Testing whether energies add for a cubic potential in three dimensions

(a) A particle in three dimensions has H = −∇² + V with V = 2r³ + r² + r/4 (ħ²/2m = 1). E₀ is its lowest energy. The ground state has no node, so work among radial states. Here ∇²ψ = ψ″ + 2ψ′/r, with weight r². Let e₁ and e₂ be the corresponding energies with V replaced by V₁ = 2r³ and by V₂ = r² + r/4. Prove or refute the claim E₀ ≥ e₁ + e₂.
(b) A particle in three dimensions has H = −∇² + V with V = 2r³ + r² + r/4 (ħ²/2m = 1). E₀ is its lowest energy with angular momentum ℓ = 3. Writing ψ = r³Yf(r), with Y a spherical harmonic, makes f a radial function in 9 dimensions, with ∇²f = f″ + 8f′/r and weight r⁸. Let e₁ and e₂ be the corresponding energies with V replaced by V₁ = 2r³ and by V₂ = r² + r/4. Prove or refute the claim E₀ ≥ e₁ + e₂.

Bounds are rounded outwards (lower ones down, upper ones up). Percentages and bounds on e₁ + e₂ come from the rounded numbers as printed.

(a) Adding the two Hamiltonians counts the kinetic energy twice, so the claim is not automatic. For real W(r), integrating ‖ψ′ + Wψ‖² by parts gives H = A†A + U, with A = d/dr + W and U = V + div W − W², where div W = W′ + 2W/r (it is enough to treat ψ that vanish near r = 0). As A†A ≥ 0, H ≥ inf U, and a number lies under U if the difference can be written with no negative term.

For V₁. With W = ar, U = 2r³ − a²r² + 3a, and inf U is largest near a = 1.68. For W = 3r/2,
  div W = 9/2 and W² = 9r²/4
  U = 2r³ − 9r²/4 + 9/2
  U − 261/64 = 2r³ − 9r²/4 + 27/64 = (r − 3/4)²(2r + 3/4) ≥ 0
so e₁ ≥ 261/64 > 4.07.

For V₂. With W = ar, U = (1 − a²)r² + r/4 + 3a, and inf U is largest near a = 1.00. For W = r,
  div W = 3 and W² = r²
  U = r/4 + 3
  U − 3 = r/4 ≥ 0
so e₂ ≥ 3.

For V. The state ψ = e^(−a²r²/2) has ⟨rⁿ⁺²⟩/⟨rⁿ⟩ = (n + 3)/(2a²) and ⟨r⟩ = 2/(√π·a), and kinetic energy 3a²/2. So ⟨H⟩ = 3a²/2 + 8/(√π·a³) + 3/(2a²) + 1/(2√π·a), which has a minimum near a = 1.44, and a = 3/2 gives E₀ ≤ 27/8 + 64/(27√π) + 2/3 + 1/(3√π) < 5.57.

So E₀ ≤ 5.57 < 7.07 ≤ e₁ + e₂, and the claim is false. Numerically (uncertified) e₁ ≈ 4.553, e₂ ≈ 3.279 and E₀ ≈ 5.533, so the sum is off by 42% of the zero-point energy.

(b) For real W(r), integrating ‖f′ + Wf‖² by parts gives H = A†A + U, with A = d/dr + W and U = V + div W − W², where div W = W′ + 8W/r (it is enough to treat f that vanish near r = 0).

For V₁. With W = ar, U = 2r³ − a²r² + 9a, and inf U is largest near a = 2.10. For W = 2r,
  div W = 18 and W² = 4r²
  U = 2r³ − 4r² + 18
  U − 125/8 = 2r³ − 4r² + 19/8 = (r − 4/3)²(2r + 4/3) + 1/216 ≥ 0
so e₁ ≥ 125/8 > 15.62.

For V₂. With W = ar, U = (1 − a²)r² + r/4 + 9a, and inf U is largest near a = 1.00. For W = r,
  div W = 9 and W² = r²
  U = r/4 + 9
  U − 9 = r/4 ≥ 0
so e₂ ≥ 9.

For V. The state f = e^(−a²r²/2) has ⟨rⁿ⁺²⟩/⟨rⁿ⟩ = (n + 9)/(2a²) and ⟨r⟩ = 128/(35√π·a), and kinetic energy 9a²/2. So ⟨H⟩ = 9a²/2 + 256/(7√π·a³) + 9/(2a²) + 32/(35√π·a), which has a minimum near a = 1.54, and a = 3/2 gives E₀ ≤ 81/8 + 2048/(189√π) + 2 + 64/(105√π) < 18.59.

So E₀ ≤ 18.59 < 24.62 ≤ e₁ + e₂, and the claim is false. Numerically (uncertified) e₁ ≈ 16.195, e₂ ≈ 9.512 and E₀ ≈ 18.537, so the sum is off by 39% of the height above the bottom of the well.